LiBe⁶⁺ at a bond length of 3, 4fπ state: a lower bound for an excited state, by cutting at its nodes

An electron moves around two fixed nuclei on the z axis: A, of charge 4, at z = −1.5, and B, of charge 3, at z = 1.5. Its distances are a from A and b from B. In atomic units, without the constant Coulomb energy between A and B,
  H = −∇²/2 + V, with V = −4/a − 3/b.
Use the prolate spheroidal coordinates λ = (a + b)/3 and μ = (a − b)/3, and let p = λ² − μ², so that λ ≥ 1, −1 ≤ μ ≤ 1 and V = 2μ/(3p) − 14λ/(3p). The eigenfunctions with angular momentum 1 about the axis can be taken to be (x + iy) times a function of λ times a function of μ. E is the energy of the one with no nodes in λ and two nodes in μ, named here by its united-atom limit. Numerically, E ≈ −1.72821 (computed). The task is to prove E ≥ −1.73 without a basis set.

With the factor x + iy taken out, 4.5p(H + 1.73) acts as the sum of
  L = −(λ² − 1)∂²/∂λ² − 4λ∂/∂λ + 7.785λ² − 21λ and
  M = −(1 − μ²)∂²/∂μ² + 4μ∂/∂μ + 3μ − 7.785μ².
Let F be L's eigenvalue with no nodes, and G be M's with two nodes. If −1.73 is replaced by a higher energy, F + G falls, because p > 0, and it vanishes at E. So the claim is that F + G ≥ 0. Numerically F ≈ −6.5313 and G ≈ 6.5480, so the two lower bounds can afford to lose 0.0167 between them.

To bound an eigenvalue with n nodes, cut the range at any n points. Vanishing there is n conditions, so by the min–max principle the eigenvalue is at least the lowest of the pieces' own lowest eigenvalues, for functions that vanish at the cuts. Nothing is lost if the cuts are at the true nodes. By Barta's inequality, a piece's lowest eigenvalue is at least the infimum of w = Lφ/φ, or Mφ/φ, for any smooth φ that is positive inside it. Take φ to be exp(−S) times a factor that vanishes at the cuts, with separate coefficients in S on each piece. Each round works on one variable, and first tries moving its cuts, if any are free to move. If there are none, or that wins back too little of the loss, it adds a term instead. The terms to try are drawn at random from a short list, with some constants sized from the computed mean of λ. They are judged by the total over the pieces, since moving the cuts can share out a gain. Optimized values are only computed. The losses come from the printed numbers, as does the final percentage, which is rounded up.

λ needs no cut.
On λ ≥ 1, with φ = exp(−αλ),
  w = −α²(λ² − 1) + (4α − 21)λ + 7.785λ².
The best choice is α ≈ 1.94, for which inf w ≈ −7.13.

First cut μ at the nodes of the united atom's spherical harmonic, μ = −0.45 and 0.45. With only μ in S, some piece has no bound (computed), so include μ² too.
On −1 ≤ μ ≤ −0.45, with φ = (−0.45 − μ) exp(−αμ − βμ²),
  w = 2β(1 − μ²) + (3 − 4α)μ − (8β + 7.785)μ² − 2α(1 − μ²)/(−0.45 − μ) − 4μ/(−0.45 − μ) − 4βμ(1 − μ²)/(−0.45 − μ) − (1 − μ²)(α + 2βμ)².
The best choice is α ≈ 0.828 and β ≈ −0.333, for which inf w ≈ 2.4.
On −0.45 ≤ μ ≤ 0.45, with φ = (0.45 + μ)(0.45 − μ) exp(−αμ − βμ²),
  w = 2β(1 − μ²) + (3 − 4α)μ − (8β + 7.785)μ² − (10μ² − 2)/((0.45 + μ)(0.45 − μ)) − 4αμ(1 − μ²)/((0.45 + μ)(0.45 − μ)) − 8βμ²(1 − μ²)/((0.45 + μ)(0.45 − μ)) − (1 − μ²)(α + 2βμ)².
The best choice is α ≈ 0.112 and β ≈ −0.161, for which inf w ≈ 9.5.
On 0.45 ≤ μ ≤ 1, with φ = (μ − 0.45) exp(−αμ − βμ²),
  w = 2β(1 − μ²) + (3 − 4α)μ − (8β + 7.785)μ² + 2α(1 − μ²)/(μ − 0.45) + 4μ/(μ − 0.45) + 4βμ(1 − μ²)/(μ − 0.45) − (1 − μ²)(α + 2βμ)².
The best choice is α ≈ −0.913 and β ≈ −0.143, for which inf w ≈ 7.3.

Round 1. The bounds lose 0.60 on F and 4.1 on G, so work on G. The lowest piece is −1 ≤ μ ≤ −0.45. A piece's level rises as it shrinks, so adjust the cuts numerically, towards equal bounds. Rounded, the new cuts are at μ = −0.597 and 0.411, and inf w on the pieces is 6.516, 6.520 and 6.517.

Round 2. The bounds lose 0.60 on F and 0.032 on G, so work on F. The best S is about 1.94λ, for which w is −5.93, −6.89, −6.31, 11.52 and 112.48 at λ = 1.1, 1.4, 2.1, 3.8 and 7.1. Try another term in S:
  term | inf w
  ln(3 + λ) | −6.838
  1/(3 + λ) | −6.617
  ln(1 + λ) | −6.626
  1/(1 + λ) | −6.576
  λ² | not tried, as it would send w to −∞ for large λ
Keep 1/(1 + λ), so that S = αλ + β/(1 + λ).

Round 3. The bounds lose 0.045 on F and 0.032 on G, so work on F. The best S is about 2.4322λ + 3.09/(1 + λ), for which w is −6.551, −6.546, −6.522, −2.682 and 30.574 at λ = 1.1, 1.4, 2.1, 3.8 and 7.1. Try another term in S:
  term | inf w
  ln(1 + λ) | −6.5324
  ln(λ) | −6.5479
  1/λ | −6.5410
Keep ln(1 + λ), so that S = αλ + β/(1 + λ) + γ ln(1 + λ).

Round 4. The bounds lose 0.0011 on F and 0.032 on G, so work on G. An attempt to move the cuts gains little. The piece whose bound is furthest below its own computed level is −0.597 ≤ μ ≤ 0.411, where the best S is about 0.37288μ − 0.45μ², for which w is 6.938, 6.536, 6.529, 6.563 and 6.575 at μ = −0.5, −0.3, −0.1, 0.1 and 0.3. Try another term in S:
  term | inf w on each piece
  ln(1 + μ²) | 6.5319, 6.5217, 6.5430
  μ⁴ | 6.5303, 6.5196, 6.5390
  ln(2 + μ) | 6.5297, 6.5585, 6.5418
  1/(2 − μ) | 6.5314, 6.5495, 6.5371
Keep ln(2 + μ), which has the highest total, so that S = αμ + βμ² + γ ln(2 + μ).

Round 5. The bounds lose 0.0011 on F and 0.018 on G, so work on G. The lowest piece is −1 ≤ μ ≤ −0.597. A piece's level rises as it shrinks, so adjust the cuts numerically, towards equal bounds. Rounded, the new cuts are at μ = −0.5974 and 0.4112, and inf w on the pieces is 6.5456, 6.5456 and 6.5455.

The bounds are now about −6.5324 and 6.5455, whose sum is safely positive. So it is enough to prove F ≥ −6.54 and G ≥ 6.54. On each piece, try subsets of the terms, and keep the fewest that leave room for rounding. Round their coefficients one at a time, optimizing the rest again. With these rounded coefficients, each piece's inequality is one for a polynomial on an interval, and is proved by Bernstein subdivision:
  λ ≥ 1: φ = exp(−S) with S = 2.756λ + 1.33/(1 + λ) − 1.5 ln(1 + λ) gives w ≥ −6.54
  −1 ≤ μ ≤ −0.5974: φ = (−0.5974 − μ) exp(−S) with S = 1.656μ + 0.2μ² + 0.6 ln(2 + μ) gives w ≥ 6.54
  −0.5974 ≤ μ ≤ 0.4112: φ = (0.4112 − μ)(0.5974 + μ) exp(−S) with S = 0.674μ − 0.52μ² − 0.6 ln(2 + μ) gives w ≥ 6.54
  0.4112 ≤ μ ≤ 1: φ = (μ − 0.4112) exp(−S) with S = 1.981μ − 0.56μ² − 6 ln(2 + μ) gives w ≥ 6.54
Hence F + G ≥ 0, and E ≥ −1.73, which is within 0.11% of the computed E.